Spin conditions in density-matrix bounds: diborylacetylene (H₂BCCBH₂) with its H3–B2–B1–H1 dihedral at 0°, (4e, 6o)

The model geometry is D2d, with these bond lengths in Å: B1–C1, B2–C2 1.49; C1–C2 1.24; B1–H1, B1–H2, B2–H3, B2–H4 1.20. Angles: B1–C1–C2 180°, C1–C2–B2 180°, H1–B1–C1 120°. Dihedral: H1–B1–B2–H3 90°. From there the two halves turn rigidly about B1–B2, until the dihedral H3–B2–B1–H1 is 0°. H is the Coulomb Hamiltonian of 4 electrons in the 6 natural orbitals of a CASSCF/6-31G solution, averaged equally over ³A and ¹A, with 11 inner orbitals (5 a, 4 b₁, 1 b₂, 1 b₃) kept full. This finite model is defined by its integrals in double precision, and its lower bounds say nothing about the continuum.

Orbitals (D2 labels; main atomic weights):
1 (b₃): π(C1–C2); C 2p 91%, B 2p 9%
2 (b₂): in-plane π(C1–C2); C 2p 94%
3 (b₂): π(B–C); C 2p 50%, B 2p 49%
4 (b₃): in-plane π*(C1–C2); C 2p 96%
5 (b₂): π*(B–C, C–C); C 2p 48%, B 2p 45%
6 (b₃): π*(B–C); B 2p 59%, C 2p 6%, non-valence 35%

The determinant Φ with occupations |211000⟩ and unpaired spins up lies at −127.2171 hartree. E is H's lowest triplet eigenvalue, in millihartree (mEh) from there, and −E will be called the correlation energy. How much does each way of imposing the spin tighten the lower bound, and can the bounds order the triplet and the singlet of this H?

Energy bounds are rounded outwards (lower ones down, upper ones up), unless marked ≈. The gaps and percentages that follow come from the printed numbers, and are rounded up where marked ≤.

⟨H⟩ is linear in the one- and two-electron density matrices (the moments), so its minimum under conditions that every state obeys is a lower bound, here certified in interval arithmetic. The minimizing moments are called the optimum. With annihilators a, occupations n = a†a and their total N, ⟨B†B⟩ ≥ 0 for any linear combination B of monomials aa (D), a†a† (Q) or a†a (G). For aaa (T1) or a†aa (T2), the three-electron terms cancel in ⟨B†B + BB†⟩ ≥ 0. T2′ is ⟨B†B + CC†⟩ ≥ 0, where C is of type a†aa and B adds single annihilators to it.

Full CI (51 ³A functions) gives a state Ψ with the leading weights |211000⟩ 0.955, |102100⟩ 0.016, |101110⟩ 0.0064, |110011⟩ 0.0059, |012010⟩ 0.0039, |011020⟩ 0.0035 and occupations 1.946, 0.980, 1.009, 0.027, 0.025, 0.012. Ψ proves E ≤ −37.816 and is numerically exact, so a lower bound's gap to that is its own slack. The lowest singlet (¹A, led by |220000⟩ 0.926, |111100⟩ 0.019) is at most −160.423 and the lowest quintet (⁵A, led by |111100⟩ 0.999, |010111⟩ 0.0010) is at most 202.9.

With only ⟨X(N − 4)⟩ = 0, for X = 1 or a†a, every spin is admitted, so the singlet caps the bound at −160.423. ⟨X(S_z − 1)⟩ = 0 admits every S ≥ 1. ⟨S²⟩ = 2 on spin-averaged moments admits mixtures, such as 2/3 singlet and 1/3 quintet (2/3×0 + 1/3×6 = 2). Those trial states give 2/3×(−160.423) + 1/3×202.9 ≈ −39.3, which is below E and caps that bound. One can also fix ⟨S²⟩ together with any S_z of the triplet. In the top component, S_z = 1, which is Ψ's and has 3 ↑ and 1 ↓ electrons, ⟨S₋S₊⟩ = 2 − 1×2 = 0, so ⟨XS₊⟩ = 0 as well.

Lower bounds on E, with gaps over the correlation energy:
imposed | moments | DQG | DQG+T1 | DQG+T1+T2′ | seconds | ⟨S²⟩ at DQG
no spin | 201 | −163.9 (333%) | −163.2 (332%) | −160.9 (325%) | 0.2/0.3/1.3 | 0.00
S², averaged | 201 | −63.7 (68%) | −50.15 (33%) | −45.77 (21%) | 0.1/0.3/1.0 | 2.00
S_z = 1 alone | 498 | −38.952 (3.0%) | −38.180 (0.96%) | −37.817 (≤ 0.0027%) | 0.5/1/5.8 | 2.00
S², S_z = 0 | 498 | −63.7 (68%) | −50.12 (33%) | −45.19 (19%) | 0.4/0.8/3.3 | 2.00
S², S_z = 1, S₊ | 498 | −38.935 (3.0%) | −38.167 (0.93%) | −37.817 (≤ 0.0027%) | 0.4/0.8/4.7 | 2.00

The top component closes 96% of the averaged DQG gap. In a true triplet, the projection theorem gives that component's n↑, n↓ = n/2 ± 1/2 ⟨s·S⟩ for an orbital with occupation n and spin s. At the DQG optima (uncertified):
orbital | n↑, n↓ in Ψ | top component | averaged n | averaged ⟨s·S⟩ | implied n↑, n↓
1 | 0.986, 0.960 | 0.986, 0.952 | 1.710 | 0.318 | 1.014, 0.696
2 | 0.977, 0.003 | 0.976, 0.009 | 1.317 | 0.714 | 1.016, 0.302
3 | 0.989, 0.020 | 0.988, 0.021 | 0.798 | 0.841 | 0.820, −0.022
4 | 0.027, 0.001 | 0.027, 0.001 | 0.113 | 0.083 | 0.098, 0.015
5 | 0.016, 0.009 | 0.017, 0.009 | 0.039 | 0.028 | 0.034, 0.006
6 | 0.005, 0.007 | 0.006, 0.007 | 0.023 | 0.016 | 0.020, 0.004
No triplet has n₁↑ = 1.014, n₂↑ = 1.016 or n₃↓ = −0.022.

Even in the top component, the DQG optimum violates T1, for example on orbitals 1 [π(C1–C2)], 5 [π*(B–C, C–C)] and 6 [π*(B–C)]. For B = a₆↑a₅↑a₁↑ (braces are anticommutators), {B†, B} = n₁↑n₅↑n₆↑ + (1−n₁↑)(1−n₅↑)(1−n₆↑) = 1 − n₁↑ − n₅↑ − n₆↑ + n₁↑n₅↑ + n₁↑n₆↑ + n₅↑n₆↑ has the mean 0.0006 in Ψ, but −0.0008 in that optimum. Alone, this inequality gives E ≥ −38.900, closing 3.1% of the gap.

There too, the DQG optimum violates T2, for example on orbitals 1 [π(C1–C2)], 3 [π(B–C)], 5 [π*(B–C, C–C)] and 6 [π*(B–C)]. Take B₁ = a†₃↓a₆↑a₁↑ and B₂ = a†₅↓a₆↑a₁↑.
rounded mean of | Ψ | DQG
{B₁†, B₁} = n₁↑(1−n₃↓)n₆↑ + (1−n₁↑)n₃↓(1−n₆↑) = n₃↓ − n₁↑n₃↓ + n₁↑n₆↑ − n₃↓n₆↑ | 0.0051 | 0.0048
{B₂†, B₂} = n₁↑(1−n₅↓)n₆↑ + (1−n₁↑)n₅↓(1−n₆↑) | 0.0038 | 0.0027
{B₁†, B₂} = −[n₁↑n₆↑ − (1−n₁↑)(1−n₆↑)]a†₅↓a₃↓ = (1 − n₁↑ − n₆↑)a†₅↓a₃↓ | 0.0041 | 0.0046
In the last column the cross term's size exceeds the Cauchy–Schwarz limit √(0.0048×0.0027) = 0.0036. For B = B₁ − B₂, ⟨B†B + BB†⟩ = 0.0048 + 0.0027 − 2×0.0046 = −0.0017, against 0.0007 in Ψ. Alone, this 2×2 block gives E ≥ −38.882, closing 4.7% of the gap.

With averaged moments, the DQG optimum violates T1, for example on orbitals 2 [in-plane π(C1–C2)] and 4 [in-plane π*(C1–C2)]. For B = a₄↑a₂↓a₂↑, {B†, B} = n₂↑n₂↓n₄↑ + (1−n₂↑)(1−n₂↓)(1−n₄↑) = 1 − n₂↑ − n₂↓ − n₄↑ + n₂↑n₂↓ + n₂↑n₄↑ + n₂↓n₄↑ has the mean 0.013 in the averaged Ψ, but −0.046 in that optimum.

The singlet is bounded with averaged moments and ⟨S²⟩ = 0. With the top component's bounds and the two trial energies, that encloses its height above the triplet.
conditions | singlet ≥ | at least | at most
DQG | −163.76 | −163.76 − (−37.816) = −125.944 | −160.423 − (−38.935) = −121.488
DQG+T1 | −162.92 | −162.92 − (−37.816) = −125.104 | −160.423 − (−38.167) = −122.256
DQG+T1+T2′ | −160.803 | −160.803 − (−37.816) = −122.987 | −160.423 − (−37.817) = −122.606
DQG proves that the singlet is the lower of the two in these orbitals, and the last rung pins the splitting to a width of 0.381, or 0.31% of the trial energies' difference.